Second-order bounds on the dipole moment μ_z of thiirane

Thiirane, C₂H₄S, has the SMILES C1CS1, whose order numbers its heavy atoms. The conformer taken has these (x, y, z) in Å and their images under x → −x and y → −y: C1 (0, −0.75, 0.06), S3 (0, 0, −1.56), H on C1 (−0.91, −1.25, 0.36). Ĥ is the Coulomb Hamiltonian of 10 electrons (22 more are frozen) in 9 orbitals: 7a₁² 1a₂² 4b₂² 8a₁² 3b₁² of Hartree–Fock (RHF) in cc-pVDZ, and the span of their 4 most occupied MP2 natural virtuals. Its rounded integrals define a finite-basis problem, not the continuum one. Energies are in Eh, with totals counted from E(RHF) = −475.570 Eh. The Fock levels are 7a₁ −0.606, 1a₂ −0.542 (52% on H), 4b₂ −0.438 (55% on S3), 8a₁ −0.434 (38% on S3), 3b₁ −0.345 (92% on S3), 5b₂ 0.257 (41% on S3), 9a₁ 0.419, 6b₂ 0.580 and 4b₁ 0.661. Percentages are uncertified weights of orbitals on atoms (all H together) and, below, of vectors in excitations i → a of the RHF determinant (only the largest are listed).

ψ is the lowest of 1374 ¹A₁ states (in C₂v), and A is the dipole moment μ_z, Σqz over all charges q, about the centre of nuclear charge (in D). Operators are projected on these states. Enclose ⟨A⟩ in ψ with a width quadratic in the error of the trial states φ: the normalized Møller–Plesset wavefunctions through a given order. A sharp floor under the second level may be used. Bounds are rounded outwards. Widths are taken from the printed bounds; other table entries, intermediate steps and diagnostics use unrounded values.

As exceptions, shares of the width and ratios quoted in the text come from the printed numbers. The bound s on the sine of φ's angle to ψ is rounded up.

The one-electron matrix of A has the rounded eigenvalues −4.45, −4.23, −3.9, −1.84, −1.1, 0.12, 4.48, 5.17, 5.52, and the frozen electrons add 6.76. Filling the unrounded ones from either end with 5 pairs gives A₋ = −24.3 ≤ A ≤ A₊ = 35.2. The second ¹A₁ level (79% 4b₂ → 5b₂), rounded down, is β = 0.375. A verified Cholesky factorization of Ĥ − β plus a rank-one term proves that only ψ lies below it (this step needs the whole matrix, and is not timed below). Let E and a be the means in φ, r = (Ĥ − E)φ, σ = ‖r‖ and f = (A − a)φ. By Temple and Eckart, the sine of φ's angle to ψ is at most s = σ/√(σ² + (β − E)²).

For x ⊥ φ, subtracting [Ĥ, |x⟩⟨φ| − |φ⟩⟨x|] from A leaves ⟨A⟩ unchanged since ψ is an eigenstate (the hypervirial theorem). In φ, the mean becomes a′ = a − 2⟨r, x⟩ and the spread ρ = ‖f − Kx‖, where K is Ĥ − E projected off φ. Splitting ψ along and across φ then puts ⟨A⟩ between a′ ∓ 2sρ + s²(A∓ − a′ ∓ 2σ‖x‖), and solving Kx ≈ f removes the term linear in s.

Order 3 has E = −0.0644 and σ = 0.01110, so s = 0.01110/√(0.01110² + 0.4394²) ≈ 0.0253. It has a = 2.0593, ‖f‖ = 6.243 and ⟨r, f⟩ = 0.00127. On f, K has mean 0.74357 and root mean square 0.75530, so the best multiple is x = (0.74357/0.75530²) f = 1.30 f, with ρ = 6.243×√(1 − (0.74357/0.75530)²) ≈ 1.10. With x minimizing ρ among m vectors f, Kf, …:
m | ms | ρ | ‖x‖ | a′ | 2sρ | lower | upper
0 | – | 6.24 | 0 | 2.0593 | 0.315 | 1.72 | 2.40
1 | 4 | 1.10 | 8.14 | 2.0560 | 0.0553 | 1.98 | 2.14
2 | 10 | 0.540 | 8.65 | 2.0569 | 0.0273 | 2.012 | 2.106
4 | 17 | 0.145 | 8.91 | 2.0579 | 0.00735 | 2.033 | 2.087
8 | 25 | 0.0177 | 8.95 | 2.0586 | 0.000892 | 2.040 | 2.081
16 | 37 | 9.17×10⁻⁵ | 8.95 | 2.0586 | 4.63×10⁻⁶ | 2.041 | 2.080

At m = 8 the bounds are 2.0586 − 0.000892 − 0.000637×(26.36 + 0.20) and 2.0586 + 0.000892 + 0.000637×(33.14 + 0.20). The two terms in ρ are then 4.4% of the width, against 93% at m = 0. The last x is 53% 4b₂ → 5b₂, 29% 8a₁ → 9a₁ and 8.7% 3b₁ → 4b₁, and its largest contributions to a′ − a are 0.0072 (4b₂ → 5b₂), −0.0052 (8a₁ → 9a₁) and −0.0026 (3b₁ → 4b₁).

Diagonalization gives 2.05858, from which these errors are counted. Each row uses the first m within 15% of its best width, and the last column divides its width by 0.0325, the distance from RHF's 2.0261 to the uncertified true 2.0586 (A₋ or A₊ marks a bound no better than that):
φ | dimension | σ | s | error of a | of the last a′ | width at m = 0 | m used | lower | upper | relative width
RHF | 1 | 0.304 | 0.630 | −0.032 | 0.0071 | 44 | 2 | −13 | 20 | 1000
order 1 | 67 | 0.0841 | 0.190 | −0.023 | 0.0018 | 7.1 | 4 | 0.9 | 3.5 | 80
order 2 | 720 | 0.0302 | 0.0686 | −0.0017 | 0.00012 | 2.1 | 8 | 1.92 | 2.23 | 9.5
order 3 | 1328 | 0.0111 | 0.0253 | 0.00069 | 4.8×10⁻⁶ | 0.68 | 8 | 2.040 | 2.081 | 1.3
order 4 | 1374 | 0.00425 | 0.00969 | 0.00059 | −6.6×10⁻⁷ | 0.26 | 8 | 2.0558 | 2.0620 | 0.19
order 6 | 1374 | 0.000634 | 0.00145 | 0.00017 | −7.4×10⁻⁸ | 0.037 | 16 | 2.05852 | 2.05865 | 0.0040

From order 1 to order 6, s falls 130-fold, the plain width 190-fold and the corrected one 20000-fold. The RHF value, 2.026111, is first excluded by order 3, and order 6 proves that correlation in this space raises ⟨A⟩ by 0.03240 to 0.03254 D. ⟨A⟩ is positive, as order 1 is the first to prove. Of the uncertified shift, 0.0325, changes of occupation (chiefly 7a₁ −0.015, 4b₂ −0.028, 8a₁ −0.036, 5b₂ +0.042 and 9a₁ +0.025) supply 0.0528. The other −0.0203 is off-diagonal, A_pq times the density matrix, with its largest terms from 4b₂–5b₂ (2×3.39×0.0183 ≈ 0.12), 3b₁–4b₁ (2×2.44×(−0.0103) ≈ −0.050) and 8a₁–9a₁ (2×3.17×(−0.00728) ≈ −0.046).